Hydrogen near a hard hyperbolic hollow

Let r₁ and r₂ be the distances from z = −2 and z = 2 on the axis. An electron is kept to r₁ − r₂ > 2, with ψ = 0 on the boundary and H = −½∇² − 1/r₂, in atomic units. Enclose E, the lowest level with L_z = 2, in the 3D continuum.

Bounds are rounded outwards (lower ones down, upper ones up), as are the least and greatest ratios before they are added. Gaps come from the printed numbers.

Removing the wall gives E ≥ −1/18.

With ξ, η = (r₁ ± r₂)/4 and ψ = (x + iy)² f(ξ)g(η), 2r₁r₂(H − ε)ψ/ψ = α(ξ) + β(η), where
  αf = (1 − ξ²)f″ − 6ξf′ − (8εξ² + 4ξ)f,
  βg = (η² − 1)g″ + 6ηg′ + (8εη² − 4η)g.
For positive f and g that vanish at the wall, min α + min β ≥ 0 proves E ≥ ε, and max α + max β ≤ 0 proves E ≤ ε, since (H − ε)ψ/ψ then has one sign (Barta). Write ε = −p²/8. Put t = (ξ − 1)/(ξ + 1) in f and η = 1 − ½t in g, with derivatives in t from now on. The form f = e^(−pξ)(ξ + 1)^σ u(t), with σ = 2/p − 3, keeps α bounded. When a quotient's numerator and denominator are expanded in t^j(1 − t)^(n − j), it is a weighted mean of the ratios of their coefficients.

At p = 0.386:
  37249αu = −(37249t − 74498t² + 37249t³)u″ − (111747 + 30495.544t − 199755t²)u′ − (300936.363996 + 339747t)u,
  u = 1 + 2t + t²,
  α = (−524430.363996 − 1300602.815992t − 492915.451996t² − 14735t³)/[37249(1 + 2t + t²)],
  with ratios −524430.363996/37249 ≈ −14.079, −2873893.90798/186245 ≈ −15.431, −4667412.175968/297992 ≈ −15.663, −2332683.631984/148996 ≈ −15.656.
  βg = −(4t − t²)g″ − (12 − 6t)g′ − (4.148996 − 2.148996t + 0.037249t²)g, and a finite β needs g″(1) = −2g′(1),
  g = (1 − t)(29 − 19t + 3t²) = 29 − 48t + 22t² − 3t³,
  β = (455.679116 − 274.848192t + 17.641867t² + 7.154719t³ − 0.111747t⁴)/(29 − 19t + 3t²),
  with ratios 455.679116/29 ≈ 15.713, 1547.868272/97 ≈ 15.957, 1927.171987/120 ≈ 16.060, 1040.610341/65 ≈ 16.009, 205.515763/13 ≈ 15.809.
Since −15.67 + 15.71 > 0, E ≥ −0.018625.

At p = 0.381:
  145161αu = −(145161t − 290322t² + 145161t³)u″ − (435483 + 141486.636t − 798195t²)u′ − (1207285.238079 + 1387483t)u,
  u = 1 + 3t + t²,
  α = (−2513734.238079 − 6595086.622237t − 2677478.510079t² − 81415t³)/[145161(1 + 3t + t²)],
  with ratios −2513734.238079/145161 ≈ −17.317, −14136289.336474/870966 ≈ −16.231, −23408854.46879/1451610 ≈ −16.126, −11867714.370395/725805 ≈ −16.351.
  βg = −(4t − t²)g″ − (12 − 6t)g′ − (4.145161 − 2.145161t + 0.03629025t²)g,
  g = (1 − t)(9 − 6t + t²) = 9 − 15t + 7t² − t³,
  β = (142.693551 − 89.822585t + 6.65726075t² + 2.3629025t³ − 0.03629025t⁴)/(9 − 6t + t²),
  with ratios 142.693551/9 ≈ 15.855, 480.951619/30 ≈ 16.032, 593.35081175/37 ≈ 16.037, 316.983873/20 ≈ 15.849, 61.854839/4 ≈ 15.464.
Since −16.12 + 16.04 < 0, E ≤ −0.018145.

Polynomials fitted to flatten α and β do better, and are checked exactly. Numerical solutions guide the fits and each ε. The ranges are taken at ε ≈ E, and gaps are relative to the free level's binding 1/18.
degree | range of α | range of β | lower | upper | relative gap | seconds
2 | 0.017 | 6.1 | −0.0204 | −0.0154 | 0.090 | 0.1
3 | 2.4e-4 | 0.27 | −0.01858 | −0.01836 | 0.0040 | 0.1
4 | 7.4e-7 | 0.011 | −0.0184106 | −0.0184020 | 1.5e-4 | 0.1
6 | 3.9e-10 | 2.0e-5 | −0.018406095 | −0.018406079 | 2.9e-7 | 0.1
α and β approach the separation constants −15.94 and 15.94 (uncertified).

Scaling the wall and both foci together:
nucleus's z | lower | upper
1.4 | −0.017699 | −0.017698
1.8 | −0.018163 | −0.018162
2 | −0.018407 | −0.018406
2.8 | −0.019466 | −0.019465